12 repelling beads joined by 11 springs into a tree

Classical beads a to l move in a plane. Each of the springs ab, bc, bj, bk, bl, cd, cf, cg, ch, ci, de has the energy r²/2, and each of the 66 pairs of beads adds 1/r, r being their distance. Springs can cross. Enclose the lowest energy E₀.

Bounds are rounded outwards (lower ones down, upper ones up), the best c down, and energies in other dimensions up. Unless stated otherwise, gaps come from the printed bounds.

For any w > 0, 1/r ≥ m(w) − wr²/2 with m = (3/2)w^(1/3), and equality at w = 1/r³. Giving each pair a weight w leaves Σ m(w) plus a quadratic form in the positions, with the matrix Ω = L − L(w), where L is the springs' graph Laplacian and L(w) that of the weights. So Ω ⪰ 0 proves E₀ ≥ Σ m(w).

Equal weights. The degrees are 1, 5, 6, 2, 1, 1, 1, 1, 1, 1, 1, 1, and det(λ − L) = λ(λ − 1)⁶(λ⁵ − 16λ⁴ + 83λ³ − 154λ² + 82λ − 12). Its lowest nonzero root, 0.2445, must cover the eigenvalue 12w of L(w), so w = 0.02037 (rounded down) and E₀ ≥ 27.03.

Paths. There are 11, 26, 25, 4 pairs at graph distances D = 1, 2, 3, 4. Try w = c/D³. By Cauchy–Schwarz a pair's r² is at most D times the sum of r² along a shortest path, so it loads each spring there by c/D², shared equally among such paths. The loads, divided by c, are
bc: 1 + 9/4 + 21/9 + 4/16 = 5.8333
cd: 1 + 6/4 + 9/9 + 4/16 = 3.75
cf cg ch ci: 1 + 5/4 + 5/9 = 2.8056
ab bj bk bl: 1 + 4/4 + 5/9 + 1/16 = 2.6181
de: 1 + 1/4 + 5/9 + 4/16 = 2.0556
Loads up to 1 keep Ω ⪰ 0, so c ≈ 0.1714. The unrounded c gives m ≈ 0.8333, 0.4166, 0.2778, 0.2083 and E₀ ≥ 27.77. Testing Ω directly allows c = 0.2908, for 33.12.

Free weights. E is convex in the Gram matrix of the beads, so its minimum in 11 dimensions is easy to find, and its unrounded distances give the best w, here rounded down.
pairs | D | r | w | m | r in 2D
ab bj bk bl | 1 | 1.385 | 0.376 | 1.0826 | 1.31–1.48
bc | 1 | 2.314 | 0.0807 | 0.6482 | 2.56
cd | 1 | 1.741 | 0.189 | 0.8608 | 1.90
cf cg ch ci | 1 | 1.409 | 0.357 | 1.0641 | 1.26–1.41
de | 1 | 1.240 | 0.524 | 1.2093 | 1.26
ac cj ck cl | 2 | 3.208 | 0.0303 | 0.4676 | 2.92–3.93
aj ak al jk jl kl | 2 | 1.995 | 0.125 | 0.7500 | 1.39–2.61
bd | 2 | 3.625 | 0.0209 | 0.4132 | 4.46
bf bg bh bi | 2 | 3.023 | 0.0361 | 0.4957 | 2.36–3.57
ce | 2 | 2.980 | 0.0377 | 0.5030 | 3.16
df dg dh di | 2 | 2.315 | 0.0806 | 0.6479 | 1.58–2.67
fg fh fi gh gi hi | 2 | 2.107 | 0.106 | 0.7099 | 1.32–2.66
ad dj dk dl | 3 | 4.408 | 0.0116 | 0.3396 | 4.70–5.80
af ag ah ai fj fk fl gj gk gl hj hk hl ij ik il | 3 | 3.819 | 0.0179 | 0.3924 | 2.12–5.03
be | 3 | 4.754 | 0.0093 | 0.3154 | 5.71
ef eg eh ei | 3 | 3.375 | 0.026 | 0.4444 | 2.60–3.83
ae ej ek el | 4 | 5.469 | 0.00611 | 0.2742 | 5.91–7.05
Ω has the diagonal 0.129, 3.241, 4.143, 0.897, 0.301, 0.111, 0.111, 0.111, 0.111, 0.129, 0.129, 0.129, and exact elimination finds only the positive pivots 0.129, 0.231, 1.55, 0.671, 0.0006, 0.004, 0.003, 0.003, 0.001, 0.003, 0.002. So E₀ ≥ 38.25. Weights of 14 digits (0.01 s) give 38.29, and with the best of 150 descents in 2D,
38.29 ≤ E₀ ≤ 40.04.

Relative to the upper bound, the gap is 32% with equal weights, 31% with paths, 17% with the best c and 4.4% with free weights. The relaxed optimum spans 8 dimensions (numerically), with Σx² = 39.0, 6.36, 2.22, 2.22, 2.22, 1.99, 1.99, 1.99 along its principal axes. The trial has Σx² = 57.4, 9.72. Of the gap, from unrounded values, 0.4% is the quadratic form Ω, and the tangents lose 99.6%, led by the rows of af (22.4%), fg (21.6%) and aj (21.4%). The best energies found in 1D (57.17) and in 3D (38.70) obey the same bound.